Thermal correlation of the spin-½ XXZ model on the kagome lattice with two types of bond at T = 30

The infinite kagome lattice has sites A, B and C in each cell (x,y). With a bare letter meaning cell 0, the bonds of type 1 are the translates of A–B, A–B(−1,0), A–C and A–C(0,−1); those of type 2 are the translates of B–C and B–C(1,−1). Each site has Pauli matrices X, Y, Z, and H is the sum of XᵢXⱼ + YᵢYⱼ + 4 ZᵢZⱼ over bonds of type 1 and −(1/2) XᵢXⱼ − (1/2) YᵢYⱼ − 2 ZᵢZⱼ over bonds of type 2. Bound ⟨Z₁Z₂⟩, where spin 1 is on A and spin 2 is on B, in any equilibrium state at temperature T = 30 that has all of H's symmetries.

Bounds are rounded outwards (lower ones down, upper ones up), unless marked "about". Gaps come from the printed numbers.

In equilibrium no local operator a can lower the free energy, which gives the energy–entropy balance ⟨a†[H,a]⟩/T ≥ ⟨a†a⟩ ln(⟨a†a⟩/⟨aa†⟩). The right side is convex, and so at least its tangent (1 + t)⟨a†a⟩ − c⟨aa†⟩ whenever c ≥ eᵗ.

Number the nearby sites 3 = B(−1,0), 4 = C, 5 = C(0,−1), 6 = A(1,0), 7 = C(1,−1). Then [H, X₁] = −2iZ₁Y₂ + 8iY₁Z₂ − 2iZ₁Y₃ + 8iY₁Z₃ − 2iZ₁Y₄ + 8iY₁Z₄ − 2iZ₁Y₅ + 8iY₁Z₅ and [H, Z₁] = −2iY₁X₂ + 2iX₁Y₂ − 2iY₁X₃ + 2iX₁Y₃ − 2iY₁X₄ + 2iX₁Y₄ − 2iY₁X₅ + 2iX₁Y₅, and so on. Symmetry, with complex conjugation, reduces the averages needed below to m₁ = ⟨Z₁Z₂⟩, m₂ = ⟨X₁X₂⟩, m₃ = ⟨X₂X₄⟩, m₄ = ⟨Z₁Z₆⟩, m₅ = ⟨Z₁Z₇⟩, m₆ = ⟨Z₂Z₃⟩, m₇ = ⟨Z₂Z₅⟩, m₈ = ⟨Z₂Z₄⟩, m₉ = ⟨X₁X₆⟩, m₁₀ = ⟨X₁X₇⟩, m₁₁ = ⟨X₂X₃⟩ and m₁₂ = ⟨X₂X₅⟩. Each inequality is scaled to whole numbers.

For a lower bound:
a = X₁X₂ − Y₁Y₂ has ⟨a†a⟩ = 2 + 2m₁, ⟨aa†⟩ = 2 + 2m₁ and ⟨a†[H,a]⟩ = −56m₁ − 16m₂ + 4m₃ − 16m₄ + 8m₅ − 16m₆ − 16m₇, and with t = 0, c = 1 gives −14m₁ − 4m₂ + m₃ − 4m₄ + 2m₅ − 4m₆ − 4m₇ ≥ 0.
a = X₂ + X₁ + iY₁Z₂ + iZ₁Y₂ has ⟨a†a⟩ = 4 − 4m₁ + 8m₂, ⟨aa†⟩ = 4 + 4m₁ and ⟨a†[H,a]⟩ = 24 − 96m₁ + 20m₂ + 16m₄ − 8m₅ + 16m₆ + 16m₇ + 32m₈ − 8m₉ + 4m₁₀ − 8m₁₁ − 8m₁₂, and with t = 1/2, c = 5/3 gives 11 + 71m₁ − 85m₂ + 4m₄ − 2m₅ + 4m₆ + 4m₇ + 8m₈ − 2m₉ + m₁₀ − 2m₁₁ − 2m₁₂ ≥ 0.
a = X₂ − X₁ − iY₁Z₂ + iZ₁Y₂ has ⟨a†a⟩ = 4 − 4m₁ − 8m₂, ⟨aa†⟩ = 4 + 4m₁ and ⟨a†[H,a]⟩ = 40 − 112m₁ − 116m₂ + 16m₃ + 16m₄ − 8m₅ + 16m₆ + 16m₇ + 32m₈ + 8m₉ − 4m₁₀ + 8m₁₁ + 8m₁₂, and with t = 1, c = 11/4 gives 65 + 229m₁ + 182m₂ + 8m₃ + 8m₄ − 4m₅ + 8m₆ + 8m₇ + 16m₈ + 4m₉ − 2m₁₀ + 4m₁₁ + 4m₁₂ ≥ 0.
The positive operator (1 − X₂X₄)(1 − Y₂Y₄) gives 1 − 2m₃ − m₈ ≥ 0.
Added with weights 4, 2, 1, 6, these make 93 + 315m₁ − 4m₂ + 26m₈ ≥ 0. As no m exceeds 1 in size, m₁ ≥ −41/105, about −0.390.

For an upper bound:
a = X₁X₂ + Y₁Y₂ has ⟨a†a⟩ = 2 − 2m₁, ⟨aa†⟩ = 2 − 2m₁ and ⟨a†[H,a]⟩ = −72m₁ − 16m₂ + 4m₃ + 16m₄ − 8m₅ + 16m₆ + 16m₇ + 32m₈, and with t = 0, c = 1 gives −18m₁ − 4m₂ + m₃ + 4m₄ − 2m₅ + 4m₆ + 4m₇ + 8m₈ ≥ 0.
a = X₂ − X₁ + iY₁Z₂ − iZ₁Y₂ has ⟨a†a⟩ = 4 + 4m₁, ⟨aa†⟩ = 4 − 4m₁ − 8m₂ and ⟨a†[H,a]⟩ = −40 − 96m₁ − 32m₂ + 8m₃ − 16m₄ + 8m₅ − 16m₆ − 16m₇, and with t = 0, c = 1 gives −5 − 42m₁ − 34m₂ + m₃ − 2m₄ + m₅ − 2m₆ − 2m₇ ≥ 0.
a = X₂ + X₁ − iY₁Z₂ − iZ₁Y₂ has ⟨a†a⟩ = 4 + 4m₁, ⟨aa†⟩ = 4 − 4m₁ + 8m₂ and ⟨a†[H,a]⟩ = −24 − 80m₁ − 32m₂ + 8m₃ − 16m₄ + 8m₅ − 16m₆ − 16m₇, and with t = 1/8, c = 17/15 gives −23 − 351m₁ + 240m₂ + 8m₃ − 16m₄ + 8m₅ − 16m₆ − 16m₇ ≥ 0.
The positive operator (1 − X₂X₄)(1 − Y₂Y₄) gives 1 − 2m₃ − m₈ ≥ 0.
Added with weights 14, 12, 2, 21, these make −85 − 1458m₁ + 16m₂ + 91m₈ ≥ 0. As no m exceeds 1 in size, m₁ ≤ 11/729, about 0.015.

Imposing this for every a on k connected sites, at 12 equally spaced t up to ±0.6875, with stationarity and positive density matrices on k + 1 sites, is a semidefinite program. Gaps are relative to the size of a 14-site cluster's uncertified −0.14.
k | shapes of k sites | unknown averages | m₁ ≥ | m₁ ≤ | gap | time
1 | 2 | 4 | −1.000 | 0.113 | 795% | 0.1 s
2 | 2 | 14 | −0.276 | −0.068 | 149% | 0.2 s
3 | 6 | 134 | −0.190 | −0.108 | 59% | 5 s

At k = 3, the range is [−0.987, 1.000] without the balance inequalities, [−0.513, −0.108] with only the negative t, [−0.191, −0.093] with only the positive t, and [−0.196, −0.106] with four t up to ±0.5625. Leaving out stationarity changes neither end by as much as 0.001. At other temperatures, with the t spaced to suit, it is [−0.036, −0.032] at T = 120, [−0.079, −0.061] at T = 60, [−0.519, −0.153] at T = 15 and [−0.920, −0.157] at T = 15/2.